Two-mode Dicke model of 20 + 10 qubits with a direct dipole coupling

Qubits with Pauli matrices X, Y, Z form groups of N = 20 and 10, and Σₛ sums over group s. They couple to two untruncated modes through q = a + a†, q′ = b + b† and yₛ = ΣₛXᵢ/√Nₛ. In units of a's quantum,
H = a†a + 4b†b + 0.125Σ₁Zᵢ + 0.75Σ₂Zᵢ + 0.5qy₁ + 0.5qy₂ − 0.2q′y₁ + 0.5q′y₂ − 0.25y₁y₂.
Enclose the ground energy E over all spin sectors, and ⟨q²⟩.

Bounds are rounded outwards (lower ones down, upper ones up), and product states' energies are rounded up. Gaps come from the printed numbers.

With |A|² = A†A, a†a = |a − a†|²/4 + q²/4 − 1/2, so the commuting coordinates x = (q, q′, y₁, y₂) have the potential xᵀKx/4, with K = [1, 0, 1, 1; 0, 4, −0.4, 1; 1, −0.4, 0, −0.5; 1, 1, −0.5, 0]. The qubits' splittings are Δ = 0.25, 1.5. If each group were an oscillator (Holstein–Primakoff), the squared frequencies would be the eigenvalues of diag(1, 4, 0.25, 1.5)(K + diag(0, 0, 0.25, 1.5)), so z⁴ − 19.3125z³ + 47.449375z² − 2.470625z − 12.945 = 0 and z ≈ −0.457, 0.640, 2.69, 16.4. A negative root means that ⟨X⟩ = 0 is unstable at large N, so there is no estimate. A product state with ⟨X⟩ = 0.992, 0.899, and each mode in its best Gaussian state, gives E ≤ −20.0714. Ritz's method on 18480 permutation-symmetric states about it gives E ≤ −20.0910, a gain of C ≈ 0.0196.

From below, subtract |A|²/4 for one operator A on each mode and each qubit, as if the ground state were a Gaussian in x.
For a: A = (a − a†) + 0.9726q − 0.0037q′ + 1.1887y₁ + 0.6338y₂. Its commutator leaves (0.9726 − 1)/2 = −0.0137.
For b: A = 2(b − b†) − 0.0072q + 1.9984q′ − 0.1704y₁ + 0.435y₂. Its commutator leaves (3.9968 − 4)/2 = −0.0016.
For a qubit of group 1: A = −icY + 1.3908(X − y₁/√20) + (0.0319q − 0.0023q′ + 0.0864y₁ − 0.0517y₂)/√20. Its own X has the weight 1.3908 + (0.0864 − 1.3908)/20 = 1.32558, so c = 0.25/1.32558 ≈ 0.18860 makes the commutator supply 0.125Z. In the sum over the group, Σ(X − y/√N)² = N − y² and its cross terms cancel, so the group costs 20(c² + 1.3908²)/4 ≤ 9.8495.
For a qubit of group 2: A = −icY + 1.8555(X − y₂/√10) + (0.2301q + 0.0787q′ − 0.6961y₁ + 1.6878y₂)/√10. Its own X has the weight 1.8555 + (1.6878 − 1.8555)/10 = 1.83873, so c = 1.5/1.83873 ≈ 0.81578, and the cost is 10(c² + 1.8555²)/4 ≤ 10.271.
Let W's rows be the linear forms in x that end each A. What is left of K is
K + diag(0, 0, 1.3908², 1.8555²) − WᵀW = [0.00003378, −0.0000484, 0.00005995, −0.00001543; −0.0000484, 0.00018477, −0.00009266, 0.00009229; 0.00005995, −0.00009266, 0.00026062, 0.0000704; −0.00001543, 0.00009229, 0.0000704, 0.00061108].
That is positive semidefinite, with the nonzero pivots 3.4e-5, 1.2e-4, 1.5e-4, 4.9e-4, so E ≥ −0.0137 − 0.0016 − 9.8495 − 10.271 = −20.1358.

With more digits, and with parts of W left out:
restriction | lower bound | gap/C | time
no x in the modes' A (adiabatic) | −22.572 | 127 | 20 ms
W diagonal | −21.428 | 68 | 10 ms
no q or q′ in the qubits' A | −20.157 | 3.4 | 10 ms
no y in the modes' A | −20.650 | 29 | 10 ms
no restriction | −20.1331 | 2.1 | 10 ms

Re-optimized squares give H + 0.01q² ≥ −19.6166 and H − 0.01q² ≥ −20.6952. Subtracting E ≤ −20.091 and dividing shows 47.44 ≤ ⟨q²⟩ ≤ 60.42 in the ground state, where a's vacuum has 1.

With one thing changed, and C taken afresh in each row:
change | product state's ⟨X⟩ | its energy | oscillator estimate | E | gap/C
mode–qubit couplings × 0.25 | 0.427, 0.23 | −10.0154 | unstable | [−10.1173, −10.1089] | 0.090
× 0.5 | 0.908, 0.598 | −11.193 | unstable | [−11.273, −11.229] | 1.2
× 0.75 | 0.977, 0.792 | −14.512 | unstable | [−14.582, −14.540] | 1.5
× 1.5 | 0.998, 0.973 | −37.5366 | unstable | [−37.5797, −37.5442] | 4.7
× 2 | 0.999, 0.99 | −62.8522 | unstable | [−62.8847, −62.8585] | 4.2
each N × 4 | 0.992, 0.899 | −80.285 | unstable | [−80.347, −80.305] | 2.1
each N × 20 | 0.992, 0.899 | −401.428 | unstable | [−401.491, −401.449] | 2.0